Bottom of the lowest band, from local energies, in a face-centred cubic lattice with space group Fm3̄m

A particle in the infinite continuum has H = −∇² + V, where

V = 3 C₁ + 2 C₂
C₁ = cos 2x + cos 2y + cos 2z
C₂ = cos 3x cos y cos z + cyclic

Lengths are in units of a/2π and energies of (2πħ/a)²/2m, for a cube of side a. Reciprocal vectors G = (h, j, l) have integer entries that are all even or all odd, and |G|² = h² + j² + l². Bound the least energy E₀, which is measured from V's mean. “+ cyclic” adds the two images, under x → y → z → x, of all the terms before it in its sum.

Bounds are rounded outwards (lower ones down, upper ones up). Percentages come from the printed numbers.

Term by term V ≥ −(3×3 + 2×3) = −15, and subdividing the cell proves V ≥ v = −9.01. To improve on E₀ ≥ −9.01, write H = (∇ + ∇S)†·(∇ + ∇S) + ε, with S real and periodic. Here ε = V + ∇²S − |∇S|² is the local energy of exp(−S). The first term is nonnegative and annihilates exp(−S), so min ε ≤ E₀ ≤ max ε (Barta).

Build S from C₁ and C₂. Each symmetrized wave C below has −∇²C = tC, so its coefficient in ∇Cᵢ·∇Cⱼ is that in CᵢCⱼ times (tᵢ + tⱼ − t)/2.

wave | t | size at most
C₁ | 4 | 3
C₂ | 11 | 3
C₃ = cos x cos y cos z | 3 | 1
C₄ = cos(2x + 2y) + cos(2x − 2y) + cyclic | 8 | 6
C₅ = cos 2x cos 2y cos 2z | 12 | 1
C₆ = cos 4x + cos 4y + cos 4z | 16 | 3
C₇ = cos 3x cos 3y cos z + cyclic | 19 | 3
C₈ = cos 4x cos 2y + cos 4x cos 2z + cyclic | 20 | 6
C₉ = cos 4x cos 2y cos 2z + cyclic | 24 | 3
C₁₀ = cos 5x cos y cos z + cyclic | 27 | 3
C₁₁ = cos(4x + 4y) + cos(4x − 4y) + cyclic | 32 | 6
C₁₂ = cos 6x + cos 6y + cos 6z | 36 | 3
C₁₃ = cos 4x cos 4y cos 2z + cyclic | 36 | 3
C₁₄ = cos 6x cos 2y + cos 6x cos 2z + cyclic | 40 | 6
C₁₅ = cos 6x cos 2y cos 2z + cyclic | 44 | 3

C₁² = 3/2 + C₄ + (1/2) C₆, so |∇C₁|² = 6 − 2 C₆
C₁C₂ = (3/2) C₃ + C₂ + C₇ + (1/2) C₁₀, so ∇C₁·∇C₂ = 9 C₃ + 2 C₂ − 2 C₇ − 3 C₁₀
C₂² = 3/8 + (1/4) C₁ + (3/16) C₄ + (3/4) C₅ + (1/4) C₈ + (1/2) C₉ + (1/8) C₁₁ + (1/8) C₁₂ + (1/4) C₁₃ + (1/8) C₁₄ + (1/8) C₁₅, so |∇C₂|² = 33/8 + (9/4) C₁ + (21/16) C₄ + (15/4) C₅ + (1/4) C₈ − (1/2) C₉ − (5/8) C₁₁ − (7/8) C₁₂ − (7/4) C₁₃ − (9/8) C₁₄ − (11/8) C₁₅

For S = s₁C₁ + s₂C₂, ε has mean −6 s₁² − 4.125 s₂², and its terms include C₁ times 3 − 4 s₁ − 2.25 s₂² and C₂ times 2 − 11 s₂ − 4 s₁s₂.

The coefficients 0.75 and 2/11 would make ∇²S cancel V. Tuned for a term-by-term estimate, S = 0.21 C₁ + 0.17 C₂ gives
ε = −0.3838125 + 2.094975 C₁ − 0.0128 C₂ − 0.6426 C₃ − 0.03793125 C₄ − 0.108375 C₅ + 0.0882 C₆ + 0.1428 C₇ − 0.007225 C₈ + 0.01445 C₉ + 0.2142 C₁₀ + 0.0180625 C₁₁ + 0.0252875 C₁₂ + 0.050575 C₁₃ + 0.0325125 C₁₄ + 0.0397375 C₁₅.
The waves add up to at most 9.375 in size, so E₀ ≥ −9.76, which is no better than v.

Tuned for the true minimum, S = 0.46 C₁ + 0.11 C₂ gives
ε = −1.3195125 + 1.132775 C₁ + 0.5876 C₂ − 0.9108 C₃ − 0.01588125 C₄ − 0.045375 C₅ + 0.4232 C₆ + 0.2024 C₇ − 0.003025 C₈ + 0.00605 C₉ + 0.3036 C₁₀ + 0.0075625 C₁₁ + 0.0105875 C₁₂ + 0.021175 C₁₃ + 0.0136125 C₁₄ + 0.0166375 C₁₅.
Subdivision proves −3.83 ≤ ε ≤ 5.9 everywhere.

Since min ε is concave in S, it can be maximized numerically, and then proved by subdivision. The listed waves join S in order of their terms' sizes in the last ε above. The shortfall is measured from the upper end of −2.8521 ≤ E₀ ≤ −2.8520, which Ritz's method and a Schur complement give in 863 fully symmetric functions (the ground state is positive, so it has that symmetry).

waves in S | rounded coefficients of C₁, C₂ | E₀ ≥ | relative shortfall | time
C₁ and C₂ | 0.46, 0.11 | −3.805 | 33% | 0.95 s
+ C₃, C₆ | 0.58, 0.089 | −3.183 | 12% | 0.4 s
+ C₄, C₇, C₁₀ | 0.58, 0.12 | −3.140 | 10% | 0.6 s
+ C₅, C₈, C₉, C₁₁, C₁₂, C₁₃, C₁₄, C₁₅ | 0.64, 0.088 | −2.944 | 3.2% | 0.99 s

Add one wave to C₁ and C₂ and optimize again, for six of the 13 others. C₃ with a rounded coefficient of −0.39 gives E₀ ≥ −3.776 (removing 3.0% of the shortfall), C₄ with −0.049 gives −3.780 (2.6%), C₆ with 0.015 gives −3.513 (31%), C₇ with 0.018 gives −3.764 (4.3%), C₁₀ with 0.012 gives −3.754 (5.4%) and C₁₄ with 0.0016 gives −3.693 (12%).

Second-order perturbation theory gives −3²×(3/2)/4 − 2²×(3/8)/11 ≈ −3.511, which is provably too low, by about 23% of |E₀|.